Three electrons on a ring with two barriers

Three electrons (ħ = m = 1) move in the continuum on a ring of circumference 4, with −2 ≤ x ≤ 2, in the potential v(x) = 0.2χ[−1.5, −0.5] + 2χ[0.75, 1.25], where χ is 1 on its interval and 0 elsewhere. They have the softened Coulomb repulsion w(r) = 2/√(r² + 1) along the chord r = (4/π)|sin(πΔx/4)|. E is the lowest doublet without flux. What does a flux Φ of half a quantum do?

Bounds, including those on w and one-electron levels, are rounded outwards (lower ones down, upper ones up). Tabulated gaps come from the printed numbers.

The lowest one-electron levels are:
Φ | orbital | free wavenumber | energy to first order in v | certified at least
0 | 1 | 0 | 0 + 0.300 | 0.227
0 | 2, 3 | ±(1/2)π | 1.234 + 0.300 ± 0.257 | 1.275, 1.764
0 | 4, 5 | ±π | 4.935 + 0.300 ± 0.159 | 5.070, 5.426
½ | 1, 2 | ±(1/4)π | 0.308 + 0.300 ± 0.199 | 0.407, 0.699
½ | 3, 4 | ±(3/4)π | 2.776 + 0.300 ± 0.181 | 2.893, 3.282
Dropping w gives E ≥ 2 × 0.227 + 1.275 = 1.729, and w ≥ w(4/π) ≥ 1.235 for each of three pairs raises that to 5.434.

A preliminary trial state gives E ≤ 6.19. Bazley's inequality w ≥ P[P(w + c)⁻¹P]⁻¹P − c holds for any projection P and shift c > 0. If P keeps the orbital products with energy under the cutoff 6.19 + 3c, all others stay at or above 6.19, and a finite matrix gives the bound. Projected singly, the pairs in the orbitals (1,1,2), even or odd under exchange, would trade means for harmonic means:
pair | number | ⟨w⟩ | 1/⟨1/(w + 0.7)⟩ − 0.7
(1,1) even | 1 | 1.566 | 1.535
(1,2) odd | 1.5 | 1.552 − 0.195 ≈ 1.357 | 1.348
(1,2) even | 0.5 | 1.552 + 0.195 ≈ 1.747 | 1.726
First order is about 1.729 + 1.566 + 1.5 × 1.357 + 0.5 × 1.747 ≈ 6.204. The cutoff 8.29 keeps 22 doublets and gives 6.181. The best trial state's main configurations in the first eight orbitals have these uncertified weights.
orbitals | energy | in that matrix's lowest state | in the best trial state
(1,1,2) | 2 × 0.227 + 1.275 = 1.729 | 0.9929 | 0.9928
(1,2,3) | 0.227 + 1.275 + 1.764 = 3.266 | 0.0031 | 0.0032
(2,3,3) | 1.275 + 2 × 1.764 = 4.803 | 0.0023 | 0.0024
(1,2,5) | 0.227 + 1.275 + 5.426 = 6.928 | 0.0008 | 0.0008
(1,3,4) | 0.227 + 1.764 + 5.070 = 7.061 | 0.0007 | 0.0007
all others | – | 0.0002 | 0.0001

Rayleigh–Ritz gives upper bounds, and gaps are relative to w's effect, 4.45.
c | cutoff | states | lower | upper | gap | time
0.7 | 8.29 | 22 | 6.1810 | 6.1826 | 0.036% | 30 ms
3 | 15.19 | 56 | 6.18198 | 6.18229 | 0.0070% | 30 ms
7 | 27.19 | 140 | 6.182157 | 6.182210 | 0.0012% | 40 ms
15 | 51.19 | 350 | 6.182161 | 6.182208 | 0.0011% | 90 ms
30 | 96.19 | 962 | 6.182161 | 6.182208 | 0.0011% | 0.47 s
So 6.182161 ≤ E ≤ 6.182208. Even without w, the enclosures of the orbital energies would leave a gap of 4.3×10⁻⁵. The trial state has ⟨Σw⟩ ≈ 4.43 and largest natural occupations 1.993, 0.999, 0.007, 0.001.

The same method encloses the other states.
state | bound without w | main orbitals and weight | lower | upper | minus E
lowest quartet at Φ = 0 | 3.266 | (1,2,3), over 99% | 7.511073 | 7.511154 | [1.328865, 1.328993]
lowest doublet at Φ = ½ | 1.513 | (1,1,2), 99% | 5.976849 | 5.976901 | [−0.205359, −0.205260]
lowest quartet at Φ = ½ | 3.999 | (1,2,3), over 99% | 8.238518 | 8.238581 | [2.056310, 2.056420]
The flux lowers the ground state by between 0.205260 and 0.205359. The ground state is a doublet at both fluxes.

Other repulsions give:
w | ground state at Φ = 0 | at Φ = ½ | shift
0.2/√(r² + 1) | doublet [2.17806, 2.17811] | doublet [1.96266, 1.96272] | [−0.21545, −0.21534]
0.5/√(r² + 1) | doublet [2.84794, 2.84799] | doublet [2.63449, 2.63455] | [−0.21350, −0.21339]
1/√(r² + 1) | doublet [3.96205, 3.96210] | doublet [3.75160, 3.75166] | [−0.21050, −0.21039]
3/√(r² + 1) | doublet [8.39267, 8.39272] | doublet [8.19132, 8.19138] | [−0.20140, −0.20129]